A strict-correlation bound on the ground state of four electrons hopping on 8 sites of a diamond lattice

A finite lattice model has four spin-polarized electrons, at most one per site. With coordinates in units of 1/√3, the sites are A (3,1,0), B (1,3,0), C (0,0,1), D (2,2,1), E (4,4,1), F (1,1,2), G (3,3,2), H (0,2,3). The Coulomb pair energy 60/r is rounded to w = 60, 37, 31, 24, 21, 18 at squared distances r² = 1, 8/3, 11/3, 19/3, 8, 32/3. A trap 12r² around D gives the rounded site energies v = A 12, B 12, C 32, D 0, E 32, F 12, G 12, H 32. With n_i counting the particles on site i, the Hamiltonian is Ĥ = T + Σ v_i n_i + W, where W is the total repulsion and T hops with amplitude −t = −10 along the bonds AD, BD, CF, DF, DG, EG, FH. E₀ is its lowest eigenvalue.

Bounds are rounded outwards (lower ones down, upper ones up). Gaps come from the printed numbers.

The pair energies are
   B  C  D  E  F  G  H
A 37 31 60 31 37 37 24
B    31 60 31 37 37 31
C       37 18 60 24 37
D          37 60 60 37
E             24 60 21
F                37 60
G                   31

Upper bounds. Without hopping, the best configuration (list of occupied sites) is ABEH, with repulsion 37 + 31 + 24 + 31 + 31 + 21 = 175 and site energy 88, so E₀ ≤ 263. A trial vector from diagonalizing 70 states gives E₀ ≤ 235.66, with ⟨n⟩ = A 0.95, B 0.94, C 0.24, D 0.13, E 0.57, F 0.44, G 0.42, H 0.31. Gaps are relative to the 27.34 that hopping gains.

Lower bounds. For any potential u, Ĥ = (T + Σ (v_i + u_i) n_i) + (W − Σ u_i n_i). The first part describes free fermions, and is at least the sum of its lowest filled levels, which are rounded down here. The second is classical, and is at least its minimum over the 70 configurations.
1. Take u = 0. The filled levels sum to −15.51 + 5.69 + 9.18 + 12.00 = 11.36. The classical minimum is 162, at ACEH. So E₀ ≥ 173.36 (gap 228%).
2. Take u = −v, which leaves bare hopping. The filled levels sum to −22.22 − 12.40 − 7.27 + 0.00 = −41.89. The classical minimum is 175 + 88 = 263, at ABEH. So E₀ ≥ 221.11 (gap 53%).
3. Take the mean field of the trial occupations, Σ_{j≠i} w_ij ⟨n_j⟩, rounded and shifted: u = (0, 2, 15, 99, 3, 33, 37, 10). The filled levels sum to 10.21 + 13.34 + 29.20 + 30.06 = 82.81. The classical minimum is 187 − 127 = 60, at CDEH. So E₀ ≥ 142.81 (gap 340%).
4. Maximize over u, which is Kohn–Sham theory with the strictly correlated functional, and round: u = (20, 20, 0, 55, 2, 25, 27, 0). The filled levels sum to 17.46 + 23.59 + 27.89 + 32.00 = 100.94. The classical minimum is 197 − 67 = 130, at ABCG (tied with ABEF, ABFG, ABGH and CDEH). So E₀ ≥ 230.94 (gap 17%).

Before u is rounded, mixtures of the free ground states and of the classical minima share one density, A 0.77, B 0.77, C 0.40, D 0.23, E 0.59, F 0.43, G 0.41, H 0.40 (uncertified). The gap of 4.72 has two sources: the trial vector lies 1.27 above step 4's sum of levels and 3.45 above its classical minimum. Eight of the vector's likeliest configurations are
configuration | repulsion W | Σu | W − Σu above its minimum | probability
ABEF | 37 + 31 + 37 + 31 + 37 + 24 = 197 | 67 | 0 | 0.233
ABFG | 37 + 37 + 37 + 37 + 37 + 37 = 222 | 92 | 0 | 0.165
ABEH | 37 + 31 + 24 + 31 + 31 + 21 = 175 | 42 | 3 | 0.151
ABGH | 37 + 37 + 24 + 37 + 31 + 31 = 197 | 67 | 0 | 0.117
ABCE | 37 + 31 + 31 + 31 + 31 + 18 = 179 | 42 | 7 | 0.102
ABCG | 37 + 31 + 37 + 31 + 37 + 24 = 197 | 67 | 0 | 0.098
ADEH | 60 + 31 + 24 + 37 + 37 + 21 = 210 | 77 | 3 | 0.017
ADEF | 60 + 31 + 37 + 37 + 60 + 24 = 249 | 102 | 17 | 0.014

Changing the hopping, with u optimized anew and each gap relative to that hopping's gain:
t | E₀ ≥, with u = 0 | E₀ ≥, best u | E₀ ≤ | gap
1 | 197.5 | 261.780 | 262.099 | 35%
3 | 194.4 | 256.25 | 257.68 | 27%
10 | 173.3 | 230.94 | 235.66 | 17%
30 | 95.0 | 149.57 | 158.27 | 8.3%
100 | −195.8 | −142.65 | −131.75 | 2.8%